Ground-state bootstrap of two capacitively coupled Josephson junctions

Superconducting islands 1 and 2 and the ground, 0, are joined by the junctions 1–2 and 2–0 (area 0.75). A junction of the default area, 1, has capacitance C and Josephson energy 6, in units of e²/2C. A further capacitance C joins each of 1–0 and 2–0. H = 4nᵀc⁻¹n + V, where c is the capacitance matrix in units of C, nⱼ = −i ∂/∂φⱼ counts Cooper pairs, with no cut-off, and
  V = −4.5 cos φ₂ − 6 cos(φ₁ − φ₂).
Bound the ground energy E₀ on both sides.

Bounds, including derived ones, are rounded outwards (lower ones down, upper ones up). Gaps and growth factors come from the printed numbers.

Here c = [2, −1; −1, 2.75], so the charging energy is (22n₁² + 16n₁n₂ + 16n₂²)/9. The ground state is invariant under (φ₁, φ₂) → (−φ₁, −φ₂). For an angle θ, write i[H, θ] = 2κm with [θ, m] = i, and V′ = i[m, V]. The stationarity of m sin tθ is the recursion 2κt⟨m cos tθ m⟩ = ⟨V′ sin tθ⟩ − ½κt³⟨cos tθ⟩. For instance, at t = 1:
  θ = φ₁ − φ₂: κ = 22/9, m = (7n₁ − 4n₂)/11, V′ = (−18 sin φ₂ + 66 sin(φ₁ − φ₂))/11
    ⟨m cos θ m⟩ = (297 + 81⟨cos φ₁⟩ − 121⟨cos(φ₁ − φ₂)⟩ − 81⟨cos(φ₁ − 2φ₂)⟩ − 297⟨cos(2φ₁ − 2φ₂)⟩)/484
  θ = φ₂: κ = 16/9, m = 0.5n₁ + n₂, V′ = 4.5 sin φ₂ − 3 sin(φ₁ − φ₂)
    ⟨m cos θ m⟩ = (81 + 54⟨cos φ₁⟩ − 32⟨cos φ₂⟩ − 81⟨cos 2φ₂⟩ − 54⟨cos(φ₁ − 2φ₂)⟩)/128

For a real periodic F, H is the local energy ε = (H exp F)/exp F plus a positive form in the operators ∂ⱼ − ∂ⱼF. Take
  F = 0.8 cos φ₂ + 0.9 cos(φ₁ − φ₂)
  ∂₁F = −0.9 sin(φ₁ − φ₂)
  ∂₂F = −0.8 sin φ₂ + 0.9 sin(φ₁ − φ₂)
  ε = (−1403 − 576 cos φ₁ − 2770 cos φ₂ − 3420 cos(φ₁ − φ₂) + 512 cos 2φ₂ + 576 cos(φ₁ − 2φ₂) + 891 cos(2φ₁ − 2φ₂))/900
A sum of squares proves ε ≥ −7.1, so E₀ ≥ −7.1. With more harmonics,
  F = 0.2 cos φ₁ + 1.16 cos φ₂ + 1.11 cos(φ₁ − φ₂) − 0.06 cos 2φ₂ − 0.02 cos(φ₁ − 2φ₂) − 0.06 cos(2φ₁ − 2φ₂)
  ε = (−250423 − 60304 cos φ₁ − 221548 cos φ₂ + 3248 cos 2φ₁ + 29216 cos(φ₁ + φ₂) − 279488 cos(φ₁ − φ₂) + 69488 cos 2φ₂ + 42216 cos(2φ₁ − φ₂) − 1920 cos(φ₁ + 2φ₂) + 97488 cos(φ₁ − 2φ₂) − 22272 cos 3φ₂ + 82491 cos(2φ₁ − 2φ₂) − 16224 cos(φ₁ − 3φ₂) + 1152 cos 4φ₂ − 3360 cos(3φ₁ − 2φ₂) − 17796 cos(2φ₁ − 3φ₂) + 576 cos(φ₁ − 4φ₂) − 29304 cos(3φ₁ − 3φ₂) + 1260 cos(2φ₁ − 4φ₂) + 720 cos(3φ₁ − 4φ₂) + 1584 cos(4φ₁ − 4φ₂))/90000
Now ε ≥ −6.42, so E₀ ≥ −6.42.

At level L, an operator O combines products of up to L of V's exponentials, and of up to L − 1 with one nⱼ. Every state has ⟨O†O⟩ ≥ 0, and the ground state is stationary and has ⟨O†[H, O]⟩ ≥ 0 too. The least and greatest ⟨H⟩ that they allow bound E₀, by exactly checked semidefinite duals. The gap is from the lower bound to the best trial energy, relative to the zero-point energy, E₀ − min V ≈ 4.33.

L | operators | lower, from ⟨O†O⟩ alone | lower | upper | gap | seconds
1 | 7 | −6.63 | −6.54 | none | 0.085 | 0.05
2 | 23 | −6.210 | −6.1840 | −5.09 | 0.0023 | 0.1
3 | 51 | −6.1816 | −6.17433 | −6.07 | 7.2×10⁻⁵ | 0.9
4 | 91 | −6.1765 | −6.174036 | −6.131 | 3.7×10⁻⁶ | 8

Trial states give E₀ ≤ −5.23 (a product state) and E₀ ≤ −6.174020 (all |nⱼ| ≤ 15). With constraints left out at level 2:

restriction | lower | distance from the best trial energy grows by
no exponential multiplies an nⱼ | −6.265 | ×9.1
only multiples of one term's angle | −6.185 | ×1.1
⟨O†[H, O]⟩ ≥ 0 only at level 1, stationarity kept | −6.209 | ×3.5
no product of two exponentials | −6.229 | ×5.5
no new operator uses φ₂ | −6.33 | ×16

The constraints bound other means too. The last two columns are uncertified.

mean of | certified at level 2, with ⟨H⟩ ≤ the trial energy | an optimum of ⟨O†O⟩ ≥ 0 at level 1 | product state
cos(φ₁ − φ₂) | [0.7715, 0.7804] | 0.78 | 0.63
cos φ₂ | [0.7771, 0.7870] | 0.79 | 0.84
n₁² | [0.503, 0.530] | 0.41 | 0.43
n₁n₂ | [−0.411, −0.392] | −0.32 | 0 within 10⁻⁴
n₂² | [0.811, 0.835] | 0.65 | 0.73

O = −sin φ₂ − 0.5 sin(φ₁ − φ₂) has zero mean, ⟨O[H, O]⟩ ≤ 1.109 and ⟨O²⟩ ≥ 0.318, so E₁ − E₀ ≤ 3.488 (diagonalization gives 2.973). The harmonic approximation min V + ½Σω, with min V ≈ −10.5 and ω ≈ 3.36, 5.84, gives −5.9, which is provably too high.